Certified correlations of the spin-½ Ising–Heisenberg J₁–J₂ chain

Each site n ∈ ℤ has a spin Sₙ of length ½ (ħ = 1), and

H = Σₙ [SᶻₙSᶻₙ₊₁ + 0.5 Sₙ·Sₙ₊₂].

Bound the mean of O = SᶻₙSᶻₙ₊₁, averaged over n, in every ground state, and then other correlations.

Bounds, including those on probabilities, are rounded outwards (lower ones down, upper ones up). Widths and probabilities come from the printed bounds.

The spectrum of O runs from −0.25 to 0.25. A matrix-product state of bond dimension χ = 48 has energy at most U = −0.2364 per site. A ground state of H is a trial state for H + tΣₙO, so if that operator's energy is at least L(t), then t⟨O⟩ ≥ L(t) − U.

For t = 1, that operator is the sum of the translates of

K = Sᶻ₁Sᶻ₂ + Sᶻ₂Sᶻ₃ + 0.5 S₁·S₃.

The sectors of K begin at −0.375 for total Sᶻ = ±½ and 0.625 for ±3/2. So ⟨O⟩ ≥ (−0.375 + 0.2364)/1 ≥ −0.139.

For t = −1, take

K = 0.25 S₁·S₃ + 0.25 S₃·S₅.

The cluster also holds S₂ and S₄, which this operator leaves free but the sectors count. The sectors of K begin at −0.25 for total Sᶻ = ±½, −0.25 for ±3/2 and 0.125 for ±5/2. So ⟨O⟩ ≤ (−0.25 + 0.2364)/(−1) ≤ 0.014.

Averaged over translations, any state's density matrix on S₁…S₇ has equal marginals on its first and last six spins. Minimizing the energy over all such matrices, at round values of t picked with hindsight from the optimization below, gives:

t | L(t) | ⟨O⟩
−5 | −0.876 | ≤ 0.128
−2 | −0.259 | ≤ 0.012
−1 | −0.251 | ≤ 0.015
0.2 | −0.2634 | ≥ −0.135
0.5 | −0.275 | ≥ −0.078
1 | −0.376 | ≥ −0.140

With t optimized for each side, and shown rounded, the interval closes as follows. Each row rests on separate certificates, which are not printed. Widths are fractions of the operator's spectral range.

cluster | L(0) | best t (lower, upper) | ⟨O⟩ | width | time
S₁S₂S₃ | −0.37501 | 1.0, −3.0 | −0.139 to 0.047 | 37% | 0.05 s
S₁…S₄ | −0.37501 | 1.0, −3.0 | −0.139 to 0.047 | 37% | 0.07 s
S₁…S₅ | −0.265 | 0.70, −1.4 | −0.093 to 0.012 | 21% | 0.1 s
S₁…S₆ | −0.265 | 0.70, −1.4 | −0.093 to 0.012 | 21% | 0.1 s
S₁…S₇ | −0.259 | 0.578, −1.6 | −0.072 to 0.011 | 17% | 0.2 s

Without any U, S₁…S₇ allows −0.25 to 0.25; with U = −0.135 (χ = 1), −0.235 to 0.056; with U = −0.198 (χ = 2), −0.137 to 0.030; with U = −0.2304 (χ = 4), −0.083 to 0.014.

The same method bounds other means. The last two columns, from the density matrix that gives L(0) and from the trial state, are uncertified.

operator | spectral range | proved on S₁…S₇ | width | at L(0) | trial state
SᶻₙSᶻₙ₊₁ | 0.5 | −0.072 to 0.011 | 17% | −0.020 | −0.033
Sₙ·Sₙ₊₂ | 1 | −0.501 to −0.329 | 17% | −0.476 | −0.407
SˣₙSˣₙ₊₁ + SʸₙSʸₙ₊₁ | 1 | −0.080 to 0.080 | 16% | 0.000 | 0.000
SᶻₙSᶻₙ₊₂ | 0.5 | −0.210 to −0.060 | 30% | −0.145 | −0.124
SˣₙSˣₙ₊₂ + SʸₙSʸₙ₊₂ | 1 | −0.354 to −0.239 | 12% | −0.331 | −0.283
SᶻₙSᶻₙ₊₃ | 0.5 | −0.031 to 0.094 | 25% | 0.020 | 0.043
SᶻₙSᶻₙ₊₄ | 0.5 | −0.112 to 0.169 | 56% | 0.041 | 0.024
SˣₙSˣₙ₊₄ + SʸₙSʸₙ₊₄ | 1 | 0.053 to 0.312 | 26% | 0.190 | 0.132
SᶻₙSᶻₙ₊₅ | 0.5 | −0.166 to 0.090 | 51% | 0.020 | −0.025

These averages over n have consequences. The spins Sₙ and Sₙ₊₂ are entangled for at least some n, as −0.329 < −0.25, the limit for separable states, and form a singlet with mean probability 57.9 to 75.1%. The signs of ⟨SᶻₙSᶻₙ₊₁⟩, ⟨SˣₙSˣₙ₊₁ + SʸₙSʸₙ₊₁⟩, ⟨SᶻₙSᶻₙ₊₃⟩, ⟨SᶻₙSᶻₙ₊₄⟩ and ⟨SᶻₙSᶻₙ₊₅⟩ stay open.